The 3dπ level of PN²¹⁺ at R = 0.25 bohr

An electron in ℝ³ has H = −½Δ − 15/r_A − 7/r_B in atomic units, with A and B fixed 0.25 apart. In ξ = (r_A+r_B)/0.25 and η = (r_B−r_A)/0.25, 3dπ has axial angular momentum m = 1, no node in ξ and one node in η. We enclose the 3dπ eigenvalue E.

Bounds are rounded outwards (lower ones down, upper ones up). Gaps and percentages come from the printed numbers, unless stated otherwise.

At R = 0 the level is the 3d state of charge 22, at −242/9. 2pπ and 3dπ never cross, so at large R they end at −225/8 (n = 2 on A) and −25/2 (n = 3 on A), 3dπ with parabolic numbers n₁ = 0, n₂ = 1. The united-atom series −242/9 − (484/27)R² estimates −28.01, without proof.

With E = −32p², 2r_Ar_B(H−E) splits into
X = −∂(ξ²−1)∂ + 1/(ξ²−1) + p²(ξ²−1) − 5.5ξ on ξ > 1 and Y = −∂(1−η²)∂ + 1/(1−η²) + p²(1−η²) − 2η on |η| < 1.
Let α be X's lowest eigenvalue, and β Y's second. Both grow with p, and they cancel at the p of 3dπ. So any p and λ with α ≥ λ ≥ −β prove E ≥ −32p², and the reverse inequalities prove the reverse.

For a lower bound take p = 0.93 and λ = −6.54, and put ν = 5.5/2p = 275/93 and x = 1.86(ξ−1). Expand in Laguerre functions, f = √x e^(−x/2) Σ cₖLₖ⁽¹⁾(x), whose squared norms go as the binomials C(k+1,1). X is the diagonal 3.72(k+1) − ν(ν−1) − 5.5, plus D†D with D = x d/dx + x/2 − 182/93, minus 0.93/(x+3.72). D†D is a sum of squares that link neighbouring k. The last term is −1/4 plus more squares, since f²x/(x+3.72) is the minimum of (f−d)² + xd²/3.72 over a second series d with coefficients dₖ. Dropping the squares that reach k ≥ 2 can only lower X + 6.54. It leaves a diagonal tail ≥ 6.16 and this form, exact in the proof and rounded here:
−1.277c₀² + 4.886c₁² + (1.457c₀ + 2c₁)² + 0.25(c₀ − d₀)² + 0.5(c₁ − d₁)² + 0.1344(d₀ − d₁)².
Gaussian elimination, here and below on the exact form, gives the pivots 0.384 (d₀), 0.933 (c₀), 0.579 (d₁), 0.201 (c₁). Each negative one counts an eigenvalue under λ, and with no negative pivot, α ≥ −6.54.

On series Σ (2l+1)uₗPₗ⁽¹⁾(η) of associated Legendre functions, Y − 6.54 has the form Σ C(l+1,2)[(2l+1)(l²+l−8.54)uₗ² + 2(l+2)(uₗ−uₗ₊₁)² + 0.8649(l+2)(l+3)(uₗ−uₗ₊₂)²/(2l+3)]. Dropping the squares that reach l ≥ 6 leaves a tail ≥ 33.46 and this symmetric 5×5 band matrix:
l | diagonal | to l+1 | to l+2 | pivot
1 | −11.54 | −6 | −2.076 | −11.5
2 | −0.6866 | −24 | −7.413 | 2.43
3 | 248.7 | −60 | −17.30 | 33.0
4 | 1219 | −120 | – | 686
5 | 3678 | – | – | 3618
With one negative pivot, β ≥ 6.54 and E ≥ −32(0.93)² ≥ −27.68.

For an upper bound keep every square, but set the coefficients with k ≥ 2 or l ≥ 6 to zero, which can only raise α and β. At p = 0.925, λ = −6.55 and ν = 110/37, X + 6.55 gives
−1.366c₀² + 4.669c₁² + (1.473c₀ + 2c₁)² + 2(0.4730c₁)² + 0.25(c₀ − d₀)² + 0.5(c₁ − d₁)² + 0.1351(d₀ − d₁)² + 0.4054d₁²,
which is about −0.036 at (d₀, c₀, d₁, c₁) = (2, 3, 0, −1), so α < −6.55. Y − 6.55 gives Σ C(l+1,2)[(2l+1)(l²+l−8.55)uₗ² + 2(l+2)(uₗ−uₗ₊₁)² + 0.855625(l+2)(l+3)(uₗ−uₗ₊₂)²/(2l+3)]:
l | diagonal | to l+1 | to l+2 | pivot
1 | −11.60 | −6 | −2.054 | −11.6
2 | −0.9161 | −24 | −7.334 | 2.19
3 | 248.1 | −60 | −17.11 | 8.00
4 | 1251 | −120 | – | −1115
5 | 3942 | – | – | 4058
With 2 negative pivots, β < 6.55 and E < −27.38.

Keeping N Laguerre and L Legendre terms, and tuning p, gives these bounds on E. The spreads are the distances between the two bounds on α, and on β, at the true p.
N | L | α spread | β spread | lower | upper | gap/(−E) | time
0 | 0 | – | – | −45.5 | none | – | 5 ms
2 | 3 | 0.04 | 0.5 | −29.6 | −27.4 | 8.0% | 7 ms
2 | 5 | 0.04 | 0.0002 | −27.58 | −27.44 | 0.51% | 8 ms
3 | 5 | 0.0004 | 0.0002 | −27.5032 | −27.5007 | 0.0091% | 7 ms
4 | 7 | 2×10⁻⁵ | 1×10⁻⁸ | −27.501550 | −27.501469 | 0.00029% | 7 ms
5 | 7 | 2×10⁻⁶ | 1×10⁻⁸ | −27.5015114 | −27.5015036 | 2.8×10⁻⁵% | 7 ms
6 | 7 | 3×10⁻⁷ | 1×10⁻⁸ | −27.5015079 | −27.5015067 | 4.4×10⁻⁶% | 8 ms
The first row, with no squares, solves 4p + 2.75/p − 7.5625/p² = 1.75. With long cuts but one whole group of squares omitted, the bound is −36.9 without 2(1−η) (34% too low), −31.5 without D†D (15% too low), −29.6 without p²(1−η²) (7.6% too low) and −27.90 without the differences of the dₖ (1.4% too low). The estimate −28.01 was 1.8% too low.

Uncertified, the eigenfunctions of X and Y for 3dπ have ⟨ξ⟩ = 2.861, ⟨ξ²⟩ = 9.437, ⟨η⟩ = −0.054 and ⟨η²⟩ = 0.414. So ⟨1/r_A⟩ = 8(2.861 − 0.054)/(9.437 − 0.414) = 2.49, ⟨1/r_B⟩ = 8(2.861 + 0.054)/(9.437 − 0.414) = 2.58. Their unrounded values give ⟨−½Δ⟩ = 27.9 and, by the virial theorem, dE/dR = −1.7.

Changing B's charge at R = 0.25, cuts that reach a gap of 0.01% before rounding give:
Z_B | p | N | L | E
0 | 0.63 | 4 | 5 | [−12.501, −12.499]
1.75 | 0.70 | 4 | 5 | [−15.674, −15.672]
3.5 | 0.78 | 4 | 5 | [−19.230, −19.228]
5.25 | 0.85 | 4 | 5 | [−23.173, −23.171]
7 | 0.93 | 3 | 5 | [−27.504, −27.500]
8.75 | 1.0 | 3 | 5 | [−32.215, −32.212]
10.5 | 1.1 | 3 | 5 | [−37.298, −37.295]